Six s and d bosons between the U(5), O(6) and SU(3) limits: the lowest L = 6 level

In the interacting boson model of a nucleus, six bosons occupy one s and five d states. With n_d the number of d bosons, d̃_m = (−1)^m d_(−m) and T_k = [d† × d̃] coupled to rank k,
H = 50 n_d − Q·Q + 2 T₃·T₃, Q = d†s + s†d̃ − 0.4 (√7/2) T₂,
in units of the quadrupole strength. Bound E, the lowest energy with angular momentum L = 6.

After allowing for any numerical error, bounds are rounded outwards (lower ones down, upper ones up). Gaps come from the printed numbers.

Q = 0.6 Q′ + 0.4 Q″ mixes generators of O(6) and SU(3), so Q·Q = 0.6 Q′·Q′ + 0.4 Q″·Q″ − 0.42 T₂·T₂. In the labels σ of O(6) and τ of O(5), Q′·Q′ = σ(σ + 4) − τ(τ + 3), while Q″·Q″ = C/2 − 3L(L + 1)/8 with the SU(3) Casimir C = λ² + μ² + λμ + 3λ + 3μ, and T₂·T₂ = [4n_d(n_d + 5) − 4τ(τ + 3) + L(L + 1)]/14. Also T₃·T₃ = τ(τ + 3)/2 − L(L + 1)/10. So at L = 6, H = f − 0.6 σ(σ + 4) − 0.2 C, with f = 50.6 n_d + 0.12 n_d² + 1.48 τ(τ + 3) − 0.84, and E is at least the sum of the parts' minima. This L allows τ = 3, 4, 5, 6 with n_d = τ, τ + 2, …, and f is least at n_d = 3, τ = 3. With σ ≤ 6 and C ≤ 12·15 (at λ = 12, μ = 0), E ≥ 178.68 − 36 − 36 ≥ 106.68. The first two parts both conserve τ, and together are tridiagonal in n_d, since σ(σ + 4) = 6·10 − P†P with P = d̃·d̃ − s². At τ = 3 the diagonal is (146.28, 259) and the off-diagonal −0.6·(√132), with no eigenvalue below 145.85. Next, τ = 4 has none below 209.96, τ = 5 none below 278.36 and τ = 6 none below 351.00. So E ≥ 145.85 − 36 ≥ 109.85.

H is also a sum over 15 pairs, once one-body terms are shared among 5 partners. On the pair states (s², d²) of spin 0, (sd, d²) of spin 2 and d² of spin 4, the pair Hamiltonian, rounded so that its lowest eigenvalues can only fall, is [−2, −4.4722; −4.4722, 14.448], [7.304, 1.4967; 1.4967, 23.928] and 20.848, with lowest eigenvalues ≥ −3.1374, 7.1703 and 20.848. So E ≥ 15·(−3.1374) ≥ −47.07. Fixing ⟨L·L⟩ = 42 gives 56.58. Subtracting the best squares of one-body operators first gains next to nothing, and gives 56.58.

The lowest L = 6 states of the three symmetry limits, and diagonalization (17 states), give upper bounds. The relaxations' moments are uncertified.
source | bound on E | ⟨n_d⟩ | ⟨n_d²⟩ | ⟨Q·Q⟩ | ⟨T₃·T₃⟩
U(5) vibrator | ≤ 122.29 | 3.00 | 9.00 | 37.32 | 4.80
O(6) γ-soft rotor | ≤ 137.27 | 3.43 | 12.43 | 43.77 | 4.80
SU(3) rotor | ≤ 181.44 | 4.27 | 19.18 | 47.09 | 7.45
diagonalization | ≤ 120.40 | 3.03 | 9.25 | 40.92 | 4.85
with squares (20 ms) | ≥ 56.58 | 1.73 | 10.36 | 35.42 | 2.85
pairs and L·L (20 ms) | ≥ 56.58 | 1.73 | 10.36 | 35.42 | 2.85
So 109.85 ≤ E ≤ 120.40, with the lower bound from the tridiagonal matrices. Relative to the quadrupole energy 40.92, the gaps are 34% for the separate Casimirs, 26% for the tridiagonal bound, 156% for pairs with ⟨L·L⟩ fixed and 156% with squares. Those last two fix only the mean of L·L, and mixing 7/26 of the true L = 12 level into the L = 0 one meets that at the energy (7/26)·312.72 + (19/26)·(−33.25) ≈ 59.90, which no positivity condition could exclude.

Two lower bounds and the upper bound, for even L up to 8:
L | tridiagonal | with squares | E ≤
0 | −55.11 | −33.29 | −33.25
2 | −4.47 | −21.32 | 13.45
4 | 50.56 | 7.78 | 64.71
6 | 109.85 | 56.58 | 120.40
8 | 173.36 | 123.98 | 180.39
E(2) − E(0) lies between 28.78 and 46.74, and the ratio [E(4) − E(0)]/[E(2) − E(0)] between 1.79 and 3.41.